Four estimates tested against bounds for atoms coupled to cavities on a square pyramid

The bonds ⟨ij⟩ are 1–2, 1–4, 1–5, 2–3, 2–5, 3–4, 3–5, 4–5. N bosonic excitations hop by −Σ t(bᵢ†bⱼ + bⱼ†bᵢ). On sites 1, 2, 3 and 4 a two-level atom holds at most one, at energy δ, and elsewhere a cavity holds any number, at energy 0. On which side of the lowest eigenvalue E₀ do the usual estimates from three moments of a state φ fall?
  (a) N = 3; t = 3; δ = 1; φ is built from a configuration of lowest energy
  (b) N = 3; t = 1; δ = 4; φ is built from a configuration of lowest energy
  (c) N = 3; t = 2 on 1–2, 1–4, 2–3, 3–4 and 3 elsewhere; δ = −4; φ is built from a configuration of lowest energy

Bounds are rounded outwards (lower ones down, upper ones up), while estimates and Ritz values are rounded to the nearest. Percentages come from the rounded numbers as printed.

(a) Use the symmetric wavefunction ψ of the N positions, labelled by the sites' occupations. A hop from a site with n bosons then carries a factor n. No off-diagonal element is positive, so by Perron–Frobenius some ground state is nonnegative and has every symmetry. Up to the site permutations (1 2 3 4) and (1 3), the amplitudes (with their weights) are ψ₁ on 11100 (24), ψ₂ on 11001 (24), ψ₃ on 10101 (12), ψ₄ on 10002 (12), ψ₅ on 00003 (1). The weight w counts the configurations that share an amplitude, times N!/Π nᵢ!. H is symmetric for the squared norm Σ wψ², and ⟨H⟩ = Σ wψ(Hψ)/Σ wψ². On the amplitudes, H acts as
  (Hψ)₁ = −3ψ₁ − 6ψ₂ − 3ψ₃
  (Hψ)₂ = −6ψ₁ + 2ψ₂ − 6ψ₃ − 6ψ₄
  (Hψ)₃ = −6ψ₁ − 12ψ₂ + 2ψ₃ − 6ψ₄
  (Hψ)₄ = −12ψ₂ − 6ψ₃ − 5ψ₄ − 3ψ₅
  (Hψ)₅ = −36ψ₄

φ = (0, 0, 0, 0, 1) has Hφ = (0, 0, 0, −3, 0) and H²φ = (0, 18, 18, 15, 108). Its means of H, H² and H³ are 0, 108, −540, so its energy is η = 0, with variance σ² = 108 and third central moment κ = −540. In the span of φ and Hφ, the Ritz values are η + y ± √(y² + σ²) with y = κ/(2σ²), here −5/2 ± √(25/4 + 108) ≈ −13.189, 8.189, and φ's squared overlap with the lower state is p = [1 + y/√(y² + σ²)]/2 ≈ 0.383.

For any positive ψ, the lowest level is a weighted average of the entry-by-entry ratios Hψ/ψ, as the overlap of ψ with that nonnegative ground state shows. So the least ratio is a lower bound (Barta), while ⟨H⟩ is an upper bound. ψ = (8, 14, 17, 27, 48) gives Hψ = (−159, −284, −344, −549, −972), with ratios of about −19.875, −20.29, −20.24, −20.33, −20.25. The least gives E₀ ≥ −61/3 ≥ −20.3334, and ⟨H⟩ = (−30528 − 95424 − 70176 − 177876 − 46656)/(1536 + 4704 + 3468 + 8748 + 2304) = −7011/346 ≤ −20.2630.

Hence −20.3334 ≤ E₀ ≤ −20.2630, a gap of 0.35% of the trial energy's depth below the best unsymmetrized configuration (at 0). Numerically (uncertified) E₀ ≈ −20.2638, so the lower bound has 99% of the slack.

Set against that enclosure, the estimates from φ (with the Ritz values and p unrounded) are
  Weinstein, η − σ: −10.392, above E₀
  Temple, η − σ²/(β − η) with the upper Ritz value for β: −13.189, above E₀
  Davidson, which multiplies the lower Ritz value's gain on η by 2 − p: −21.326, below E₀
  connected moments, η − σ⁴/κ: 21.600, above E₀
Temple's formula has returned the lower Ritz value, an upper bound: it needs a β that is at most the second level. Weinstein's interval η ± σ always holds some level, but here not the lowest.

(b) Now
  (Hψ)₁ = 10ψ₁ − 2ψ₂ − ψ₃
  (Hψ)₂ = −2ψ₁ + 8ψ₂ − 2ψ₃ − 2ψ₄
  (Hψ)₃ = −2ψ₁ − 4ψ₂ + 8ψ₃ − 2ψ₄
  (Hψ)₄ = −4ψ₂ − 2ψ₃ + 2ψ₄ − ψ₅
  (Hψ)₅ = −12ψ₄

φ = (0, 0, 0, 0, 1) has Hφ = (0, 0, 0, −1, 0) and H²φ = (0, 2, 2, −2, 12). Its means of H, H² and H³ are 0, 12, 24, so η = 0, with σ² = 12 and κ = 24. The Ritz values are 1 ± √(1 + 12) ≈ −2.606, 4.606, and p ≈ 0.639.

ψ = (1, 4, 5, 16, 58) gives Hψ = (−3, −12, −10, −52, −192), with ratios of about −3, −3, −2, −3.25, −3.31. The least gives E₀ ≥ −96/29 ≥ −3.3104, and ⟨H⟩ = (−72 − 1152 − 600 − 9984 − 11136)/(24 + 384 + 300 + 3072 + 3364) = −2868/893 ≤ −3.2116.

Hence −3.3104 ≤ E₀ ≤ −3.2116, a gap of 3.1% of the trial energy's depth below the best unsymmetrized configuration (at 0). Numerically E₀ ≈ −3.2200, so the lower bound has 91% of the slack.

Set against that enclosure, the estimates from φ (with the Ritz values and p unrounded) are
  Weinstein: −3.464, below E₀
  Temple: −2.606, above E₀
  Davidson: −3.547, below E₀
  connected moments: −6.000, below E₀

(c) Now
  (Hψ)₁ = −16ψ₁ − 6ψ₂ − 3ψ₃
  (Hψ)₂ = −6ψ₁ − 8ψ₂ − 4ψ₃ − 6ψ₄
  (Hψ)₃ = −6ψ₁ − 8ψ₂ − 8ψ₃ − 6ψ₄
  (Hψ)₄ = −12ψ₂ − 6ψ₃ − 8ψ₄ − 3ψ₅
  (Hψ)₅ = −36ψ₄

φ = (1, 0, 0, 0, 0) has Hφ = (−16, −6, −6, 0, 0) and H²φ = (310, 168, 192, 108, 0). Its means of H, H² and H³ are −384/24, 7440/24, −157056/24, so η = −16, with σ² = 54 and κ = 144. The Ritz values are −44/3 ± √(16/9 + 54) ≈ −22.135, −7.198, and p ≈ 0.589.

ψ = (24, 26, 31, 35, 48) gives Hψ = (−633, −686, −810, −922, −1260), with ratios of about −26.375, −26.38, −26.13, −26.34, −26.25. The least gives E₀ ≥ −343/13 ≥ −26.3847, and ⟨H⟩ = (−364608 − 428064 − 301320 − 387240 − 60480)/(13824 + 16224 + 11532 + 14700 + 2304) ≤ −26.3162.

Hence −26.3847 ≤ E₀ ≤ −26.3162, a gap of 0.48% of the trial energy's depth below the best unsymmetrized configuration (at −12). Numerically E₀ ≈ −26.3167, so the lower bound has over 99% of the slack.

Set against that enclosure, the estimates from φ (with the Ritz values and p unrounded) are
  Weinstein: −23.348, above E₀
  Temple: −22.135, above E₀
  Davidson: −24.655, above E₀
  connected moments: −36.250, below E₀